Diffusion coefficient of an exclusion process whose hops depend on four neighbours

Each site of an infinite chain is empty (0) or holds a particle (1). Strings of adjacent sites change at these rates:
001000 ⇌ 000100: 2 both ways
001001 ⇌ 000101: 1 both ways
001010 ⇌ 000110: 1 both ways
001011 ⇌ 000111: 2 both ways
011000 ⇌ 010100: 1 both ways
011001 ⇌ 010101: 1 both ways
011010 ⇌ 010110: 1 both ways
011011 ⇌ 010111: 5 both ways
101000 ⇌ 100100: 1 both ways
101001 ⇌ 100101: 1 both ways
101010 ⇌ 100110: 1 both ways
101011 ⇌ 100111: 5 both ways
111000 ⇌ 110100: 2 both ways
111001 ⇌ 110101: 5 both ways
111010 ⇌ 110110: 5 both ways
111011 ⇌ 110111: 1 both ways
In equilibrium the sites are independent, and 0, 1 have probabilities 3/4, 1/4. Particles are conserved, so there is no gap: if nothing else is conserved, hydrodynamics predicts that a wave of small wave number k relaxes at the rate Dk². Bound the Green–Kubo coefficient D.

Bounds are rounded outwards (lower ones down, upper ones up). Percentages come from the printed bounds, and the one after “at least” is rounded down.

The density is 1/4, and the particle number's variance per site is χ = 3/16. By the Varadhan–Spohn formula, Dχ is the infimum of ΣPc(d + δG)². The sum is over the forward moves, of probability P, rate c and particle displacement d, and δG is the change in any weighted count G of local patterns. G = 0 gives Dχ ≤ (243/4096)(2) + (81/4096) + (81/4096) + (27/4096)(2) + (81/4096) + (27/4096) + (27/4096) + (9/4096)(5) + (81/4096) + (27/4096) + (27/4096) + (9/4096)(5) + (27/4096)(2) + (9/4096)(5) + (9/4096)(5) + (3/4096) = 1209/4096, so D ≤ 403/256.

Upper bounds. Let N count a pattern, with * for any site. Scaling one count optimally removes b²/A, where b = ΣPc·d·δG and A = ΣPc·δG². For G = N(1**11) − N(11**1), the flux Pc, in units of 1/1048576, splits by (d, δG) as (1, −2): 486, (1, −1): 34398, (1, 0): 223563, (1, 1): 50328, (1, 2): 729. The distinct gains from a pattern of up to 5 sites that contains no 0, alone or less its mirror image:
G | b | A | D ≤
N(1*11) | −27/4096 | 117/2048 | 1.571
N(1**11) | 513/65536 | 0.07079 | 1.570
N(1*111) | −81/65536 | 0.02513 | 1.574
N(1*11) − N(11*1) | −27/2048 | 27/256 | 1.566
N(1**11) − N(11**1) | 513/32768 | 0.08544 | 1.559
N(1*111) − N(111*1) | −81/32768 | 0.03914 | 1.574
Together, N(1**11) − N(11**1), N(1*111) − N(111*1) and N(1*11) − N(11*1) have A = [[0.085436,0.025389,−189/16384], [0.025389,0.039139,0.032135], [−189/16384,0.032135,27/256]] and b = (513/32768, −81/32768, −27/2048). The weights −A⁻¹b = (−0.228, 0.172, 0.0478) remove b·A⁻¹b, and give D ≤ 1.550.

Lower bounds. Take other reversible rates a, of either sign, on the same moves, such that forward minus backward rates in a window equal h(window less its last site) − h(window less its first). Then ΣPa·δG = 0 for every G, and Cauchy–Schwarz gives Dχ ≥ (ΣPad)²/Σ(Pa²/c).
With each rule padded to 6 sites, take a = 8 for 001000→000100, 6 for 001001→000101, 5 for 001010→000110, 8 for 001011→000111, 5 for 011000→010100, 3 for 011001→010101, 7 for 011010→010110, 10 for 011011→010111, 6 for 101000→100100, 4 for 101001→100101, 3 for 101010→100110, 6 for 101011→100111, 8 for 111000→110100, 6 for 111001→110101, 10 for 111010→110110, 13 for 111011→110111. Then h = 8[**1**] − 2[**1*1] − 3[**11*] + 5[**111] + 2[*1**1] + [*1*1*] − 5[*1*11] − 3[*11**] + 5[*111*] + 2[1**1*] − 2[1*1**] − 5[11*1*] + 5[111**], where brackets test a pattern. So Dχ ≥ (309/256)²/(56559/10240), and D ≥ 1.406.

Optimizing over all patterns, or all such rates, within a window:
sites | independent choices of a | D ≥ | D ≤ | seconds
2 | – | – | 1.575 | <0.01
3 | – | – | 1.575 | <0.01
4 | – | – | 1.566 | <0.01
5 | – | – | 1.550 | 0.01
6 | 4 | 1.408 | 1.503 | 0.04
7 | – | – | 1.498 | 0.2
8 | 10 | 1.436 | 1.496 | 0.9
10 | 32 | 1.458 | – | 2

So 1.458 ≤ D ≤ 1.496, a width of 2.5% of the upper bound. The uncorrelated estimate G = 0 is too high by at least 5.2%. With the same rates at other densities (a on 8 sites, G on 7):
density | bound from G = 0 | D ≥ | D ≤
1/28 | 1.868 | 1.865 | 1.867
1/10 | 1.687 | 1.666 | 1.675
1/2 | 2.188 | 1.567 | 1.876
3/4 | 2.762 | 1.839 | 2.326